Eleven impenetrable particles of unequal masses

Point particles of masses 2, 2, 1, 1, 1, 2, 1, 2, 2, 2 and 2 keep that order in a hard box of length 1. H = −Σ(1/mᵢ)∂ᵢ², and ψ vanishes at every contact, so this is a billiard in an 11-simplex. Bound its ground energy E, in units of π².

Bounds are rounded outwards (lower ones down, upper ones up). Percentages come from the printed bounds.

Equal masses m are free fermions with E = 506/m, and adding mass lowers E, so 253 ≤ E ≤ 506.

Let s₀, …, s₁₁ be the gaps. Their product φ is positive, and its local energy Hφ/φ, whose minimum is a lower bound (Barta), is 1/(s₀s₁) + 1/(s₁s₂) + 2/(s₂s₃) + 2/(s₃s₄) + 2/(s₄s₅) + 1/(s₅s₆) + 2/(s₆s₇) + 1/(s₇s₈) + 1/(s₈s₉) + 1/(s₉s₁₀) + 1/(s₁₀s₁₁). Apply AM–GM with the weights (7, 4, 8, 6, 8, 4, 8, 5, 6, 5, 7)/68. The resulting monomial is least at s = (7, 11, 12, 14, 14, 12, 12, 13, 11, 11, 12, 7)/136, so π²E ≥ 8×68³/(6⁶·7¹⁴·8³²·10¹⁰·11³³·12⁵⁴·13¹³·14⁴²)^(1/68), or E ≥ 203.4.

Dropping the kinetic energy of every (k + 1)-th particle turns it into a wall that may stand anywhere. A block between walls costs e/length², and by Hölder the blocks together cost at least (Σ∛e)³. Unequal blocks are triangles and tetrahedra, certified by finite elements. Their e and all cube roots are rounded down.

k | frozen particles | blocks' masses and e | cost
1 | 1, 3, 5, 7, 9, 11 | (2) 1/2; (1) 1; (2) 1/2; (2) 1/2; (2) 1/2 | (0.793 + 1 + 0.793 + 0.793 + 0.793)³ ≥ 72.61
1 | 2, 4, 6, 8, 10 | (2) 1/2; (1) 1; (1) 1; (1) 1; (2) 1/2; (2) 1/2 | (0.793 + 1 + 1 + 1 + 0.793 + 0.793)³ ≥ 155.6
2 | 1, 4, 7, 10 | (2, 1) 3.643; (1, 2) 3.643; (2, 2) 5/2; (2) 1/2 | (1.538 + 1.538 + 1.357 + 0.793)³ ≥ 142.7
2 | 2, 5, 8, 11 | (2) 1/2; (1, 1) 5; (2, 1) 3.643; (2, 2) 5/2 | (0.793 + 1.709 + 1.538 + 1.357)³ ≥ 157.2
2 | 3, 6, 9 | (2, 2) 5/2; (1, 1) 5; (1, 2) 3.643; (2, 2) 5/2 | (1.357 + 1.709 + 1.538 + 1.357)³ ≥ 211.8
3 | 1, 5, 9 | (2, 1, 1) 11.25; (2, 1, 2) 8.892; (2, 2) 5/2 | (2.240 + 2.071 + 1.357)³ ≥ 182.0
3 | 2, 6, 10 | (2) 1/2; (1, 1, 1) 14; (1, 2, 2) 9.163; (2) 1/2 | (0.793 + 2.410 + 2.092 + 0.793)³ ≥ 225.6
3 | 3, 7, 11 | (2, 2) 5/2; (1, 1, 2) 11.25; (2, 2, 2) 7 | (1.357 + 2.240 + 1.912)³ ≥ 167.1
3 | 4, 8 | (2, 2, 1) 9.163; (1, 2, 1) 11.72; (2, 2, 2) 7 | (2.092 + 2.271 + 1.912)³ ≥ 247.0

Each particle moves in k of its k + 1 rows, so E ≥ 72.61 + 155.6 ≥ 228.2, E ≥ (142.7 + 157.2 + 211.8)/2 ≥ 255.8 and E ≥ (182.0 + 225.6 + 167.1 + 247.0)/3 ≥ 273.9. From above, try Πsᵃ, with a power a for each gap.

gap | adjacent Σ1/m | a | Σ(1/m)/(2a − 1) | mean s
s₀ | 1/2 | 1 | 1/2 | 3/45 = 0.067
s₁ | 1/2 + 1/2 = 1 | 5/4 | 2/3 | 3.5/45 = 0.078
s₂ | 1/2 + 1 = 3/2 | 3/2 | 3/4 | 4/45 = 0.089
s₃ | 1 + 1 = 2 | 7/4 | 4/5 | 4.5/45 = 0.100
s₄ | 1 + 1 = 2 | 7/4 | 4/5 | 4.5/45 = 0.100
s₅ | 1 + 1/2 = 3/2 | 3/2 | 3/4 | 4/45 = 0.089
s₆ | 1/2 + 1 = 3/2 | 3/2 | 3/4 | 4/45 = 0.089
s₇ | 1 + 1/2 = 3/2 | 3/2 | 3/4 | 4/45 = 0.089
s₈ | 1/2 + 1/2 = 1 | 5/4 | 2/3 | 3.5/45 = 0.078
s₉ | 1/2 + 1/2 = 1 | 5/4 | 2/3 | 3.5/45 = 0.078
s₁₀ | 1/2 + 1/2 = 1 | 5/4 | 2/3 | 3.5/45 = 0.078
s₁₁ | 1/2 | 1 | 1/2 | 3/45 = 0.067

With Σ(2a + 1) = 45 and the fourth column's sum, Dirichlet's integral gives π²E ≤ 44×43×(124/15)/4. A polynomial factor improves on it:

degree | terms | E ≤ | excess over 273.9 | time
0 | 1 | 396.2 | 45% | 6 ms
1 | 12 | 395.9 | 45% | 6 ms
2 | 78 | 363.3 | 33% | 10 ms
3 | 364 | 355.9 | 30% | 0.2 s

So 273.9 ≤ E ≤ 355.9, where the lower bound is that of k = 3. The last trial state has the mean gaps (0.063, 0.078, 0.090, 0.100, 0.100, 0.091, 0.090, 0.090, 0.079, 0.078, 0.078, 0.063).